Delsarte–Yudin bounds for 72 axes on ℝP⁶ with the Riesz repulsion 1/r^(3/2)

N = 72 undirected axes in ℝ⁷ act as classical particles. Two at an angle θ have the distance r = sin θ. The energy E sums 1/r^(3/2) over all 2556 pairs, and E₀ is its minimum.

Bounds are rounded outwards (lower ones down, upper ones up). Gaps come from the printed bounds.

With t = cos²θ, a pair has f(t) = 1/(1 − t)^(3/4). The zonal polynomials of ℝP⁶ are P₁ = (7t − 1)/6, P₂ = (33t² − 18t + 1)/16, P₃ = (143t³ − 143t² + 33t − 1)/32, P₄ = (4199t⁴ − 6188t³ + 2730t² − 364t + 7)/384, … By the addition theorem, each structure factor S_k = 1 + (1/36) Σ_pairs P_k(t) is a sum of squares. For h = Σ c_k P_k,
E = 2592 c₀ − 36 h(1) + Σ_pairs (f − h) + 36 Σ_(k≥1) c_k S_k,
so E₀ ≥ 2592 c₀ − 36 h(1) if h ≤ f and c₁, c₂, … ≥ 0.

Where should h touch f? The uniform moments are ⟨t^j⟩ = 1/7, 1/21, 5/231, … If S₁ to S_m vanished, a particle's 71 partners would have Σ t^j = 72⟨t^j⟩ − 1 = 65/7, 17/7, 43/77, … up to j = m. Rule m, the Gauss or Radau quadrature for these sums, puts w partners at each root t of a polynomial. As f's derivatives are nonnegative, its Hermite interpolant there is an h ≤ f. Each has c_k ≥ 0, and proves E₀ ≥ 36 Σ w f. The last column is the rule's own 1 + Σ w P_(m+1)(t), which no real configuration can make negative. All entries are calculated from the unrounded t and w.
m | polynomial | t (w) | f(t) | lower bound | S_(m+1)
1 | 497t − 65 | 0.131 (71) | 1.111 | 2839.3 | −2.5
2 | t(65t − 17) | 0 (35.5), 0.262 (35.5) | 1.000, 1.255 | 2882.33 | 0.34
At m = 3, 121t² − 24t − 1 has a root outside (0, 1). Rule 2 has S₄ = 2.3, S₅ = 0.0093, S₆ = 1.3, S₇ = 1.0, S₈ = 0.95, and nothing negative up to k = 14, so by duality those degrees add nothing.

For an explicit h of degree 2, round the nodes to 0, 0.25, 0.25 (doubled where h is tangent). Calculated unrounded and shown to 5 decimals, f's divided differences are
order 0: 1, 1.24081, 1.24081
order 1: 0.96323, 1.24081
order 2: 1.11032
h = 1 + 0.96323t + 1.11032t(t − 0.25)
= 1 + 0.68565t + 1.11032t²
= 1.15082 + 1.10681 P₁ + 0.53834 P₂.
Here f − h = t(t − 0.25)² f⁽³⁾(ξ)/6 ≥ 0, h(1) = 2.79597 and E₀ ≥ 2882.2.

The best of 1000 numerical descents has, numerically, 9 kinds of site, with t from 0 to 0.412. Its verified energy gives 2882.33 ≤ E₀ ≤ 2883.83. Random positions average 2992.0, so the correlation energy (the amount that the upper bound saves) is 108.2. Relative to the correlation energy, the gap is 41% at degree 1 and 1.4% at 2.

Of the remaining gap of 1.50, Σ (f − h) supplies 67.4% (all shares are uncertified, and from unrounded values). Here the trial's pairs are assigned to the relaxed optimum's nearest shell in t:
r | partners, relaxed | partners, trial | share of gap
0.859 | 35.5 | 35.47 | 51.9%
1.000 | 35.5 | 35.53 | 15.5%
The S_k supply 32.6%. Forbidding P_k at degree 2 adds the last column to the relative gap. A 0 means zero within the solvers' tolerance.
k | c_k | relaxed S_k | trial S_k | share of gap | loss
1 | 1.11 | 0 | 0.0010 | 2.8% | 302%
2 | 0.554 | 0 | 0.022 | 29.8% | 40%

No slack term can exceed the gap, so a ground state has every r ≥ 0.4 (by interval bounds on the last f − h; the trial's least is 0.767) and S₁ ≤ 1.50/(36c₁) ≤ 0.038.